Confining the equilibrium size of ¹Ag in two electrons on four charges 2/3 (75° rhombus)

Two electrons move in the continuum around fixed point charges: X(1), X(2), X(3) and X(4) go round a rhombus of side R, whose angle at X(1) is 75°. In atomic units Ĥ = h₁ + h₂ + 1/r₁₂ + C/R, with h = −∇²/2 − (2/3)/r_X(1) − (2/3)/r_X(2) − (2/3)/r_X(3) − (2/3)/r_X(4). Here C/R is the centres' exact repulsion, so C is 4·(4/9)/1 + (4/9)/1.218 + (4/9)/1.587 ≈ 2.423. The point group is D2h, with X(1) at (0.79, 0, 0)R, X(2) at (0, 0.61, 0)R, X(3) at (−0.79, 0, 0)R and X(4) at (0, −0.61, 0)R. E(R) is the lowest level in ¹Ag (totally symmetric). Where is its minimum, with the shape held fixed?

Bounds are rounded outwards (lower ones down, upper ones up), C is rounded down in the bound for small R, and each chord's constant term comes from its rounded slope. Gaps and percentages come from the printed numbers, and the gaps are rounded up.

At each size, h is replaced by certified lower bounds on its levels, and 1/r₁₂ by the smaller (Q r₁₂ Q)⁻¹ on a set Q of orbital pairs. That is Bazley's lower bound on E, and it also gives a ρ below the next level. A normalized ψ of K correlated Gaussians gives the upper bound λ, with residual r = (Ĥ − λ)ψ. For a shift c that makes Ĥ + c positive, (Ĥ − E)(Ĥ − ρ)/(Ĥ + c) ≥ 0. This weighted form of Temple's inequality puts E within the gap μ(ρ + c)/(ρ − λ) of λ, for a certified μ ≥ ⟨r|(Ĥ + c)⁻¹|r⟩, rounded up far enough to cover the rounding of λ. An uncertified scan with a small basis locates the well and guides the choice of sizes. At R = 1.79, where ρ = −0.317 and c = 2.317:

K | λ | weighted gap
8 | −0.8198 | 0.00714·2/0.5028 ≤ 0.0285
16 | −0.82216 | 0.00154·2/0.50516 ≤ 0.00610
32 | −0.822661 | 0.000241·2/0.505661 ≤ 0.000954
64 | −0.8227393 | 2.47×10⁻⁵·2/0.5057393 ≤ 0.0000977
128 | −0.8227470 | 2.64×10⁻⁶·2/0.5057470 ≤ 0.0000105
256 | −0.82274787 | 3.67×10⁻⁷·2/0.50574787 ≤ 0.00000146

The well's lowest upper bound is U = −0.82274787, at R = 1.79. Other sizes, each with its own c, can do with fewer Gaussians where they lie well above that:

R | Bazley | ρ | K | λ | weighted gap | best lower bound L | seconds
0.9 | −0.5359 | 0.375 | 8 | −0.4995 | 0.00724·3.783/0.8745 ≤ 0.0314 | −0.5309 | 6.8
1.48 | −0.8250 | −0.166 | 32 | −0.805085 | 0.000211·2.617/0.639085 ≤ 0.000865 | −0.805950 | 8.5
1.72 | −0.8379 | −0.256 | 128 | −0.82205181 | 2.30×10⁻⁶·2.356/0.56605181 ≤ 0.00000958 | −0.82206139 | 34
1.774 | −0.8377 | −0.271 | 256 | −0.82271391 | 2.57×10⁻⁷·2.304/0.55171391 ≤ 0.00000108 | −0.82271499 | 130
1.7855 | −0.8383 | −0.316 | 256 | −0.82274532 | 3.95×10⁻⁷·2.268/0.50674532 ≤ 0.00000177 | −0.82274709 | 130
1.79 | −0.8385 | −0.317 | 256 | −0.82274787 | 3.67×10⁻⁷·2/0.50574787 ≤ 0.00000146 | −0.82274933 | 140
1.794 | −0.8383 | −0.318 | 256 | −0.82274559 | 3.59×10⁻⁷·2.002/0.50474559 ≤ 0.00000143 | −0.82274702 | 110
1.805 | −0.8381 | −0.321 | 256 | −0.82271774 | 3.60×10⁻⁷·1.987/0.50171774 ≤ 0.00000143 | −0.82271917 | 110
1.86 | −0.8368 | −0.332 | 128 | −0.82213307 | 2.40×10⁻⁶·1.956/0.49013307 ≤ 0.00000958 | −0.82214265 | 38
2.15 | −0.8216 | −0.377 | 32 | −0.81004 | 0.000249·1.747/0.43304 ≤ 0.00101 | −0.81105 | 7.9
3.8 | −0.6851 | −0.494 | 8 | −0.6781 | 0.00880·1.219/0.1841 ≤ 0.0583 | −0.6851 | 5.5
8 | −0.5201 | −0.508 | 8 | −0.5139 | 0.00391·1.28/0.0059 ≤ 0.8483 | −0.5201 | 4.9
17 | −0.4755 | −0.473 | 8 | −0.4712 | no bound | −0.4755 | 14

Scaling lengths by R turns R²Ĥ into a kinetic energy plus R times a fixed potential, so R²E is concave and lies above its chords. Between sizes a and b, R²(E − U) is therefore at least its own chord less |U|(R − a)(b − R). Give each size with L > U the reach w = R√((L − U)/|U|), rounded down. By Cauchy–Schwarz, E stays above U between two sizes whose reaches add up to more than the step between them:

R | L − U | w | w + next w, against the step
0.9 | 0.29184787 | 0.536 | 0.747 > 0.58
1.48 | 0.01679787 | 0.211 | 0.2606 > 0.24
1.72 | 0.00068648 | 0.0496 | 0.0608 > 0.054
1.774 | 0.00003288 | 0.0112 | 0.01293 > 0.0115
1.7855 | 0.00000078 | 0.00173 | —
1.79 | −0.00000146 | no reach | —
1.794 | 0.00000085 | 0.00182 | 0.01242 > 0.011
1.805 | 0.00002870 | 0.0106 | 0.061 > 0.055
1.86 | 0.00060522 | 0.0504 | 0.3064 > 0.29
2.15 | 0.01169787 | 0.256 | 1.806 > 1.65
3.8 | 0.13764787 | 1.55 | 6.4 > 4.2
8 | 0.30264787 | 4.85 | 15.85 > 9
17 | 0.34724787 | 11 | —

For small R, uniting the centres and dropping the electrons' repulsion (1s², charge 8/3) gives E ≥ −64/9 + 2.4229/R, which is at least 0.96 up to R = 0.3. Its reach there is 0.441, and 0.977 > 0.6 joins it to R = 0.9. For large R, the lowest level of h is above −0.3332 at R = 17 and never falls on stretching (Lieb and Simon), so from there on E ≥ −0.6664 > U. Over all R, then, E is lowest between R = 1.7855 and 1.794 (±0.24%). The chords there, rounded down to R²E ≥ 2.63238448 − 2.94332716R and 2.63873505 − 2.94687496R, keep E above −0.8227498 and −0.8227496, so that minimum is in [−0.8227498, −0.82274787]. The minimum is between 0.37830342 and 0.3783054 below separated centres with one 1s electron on a charge 2/3 and one 1s electron on another charge 2/3 (−2/9 − 2/9 = −4/9), a depth known to ±0.00026%. Other ways of breaking up, or of changing shape, may lie lower. Bazley's bounds alone first exceed U at R = 0.9 and 2.15, going outwards.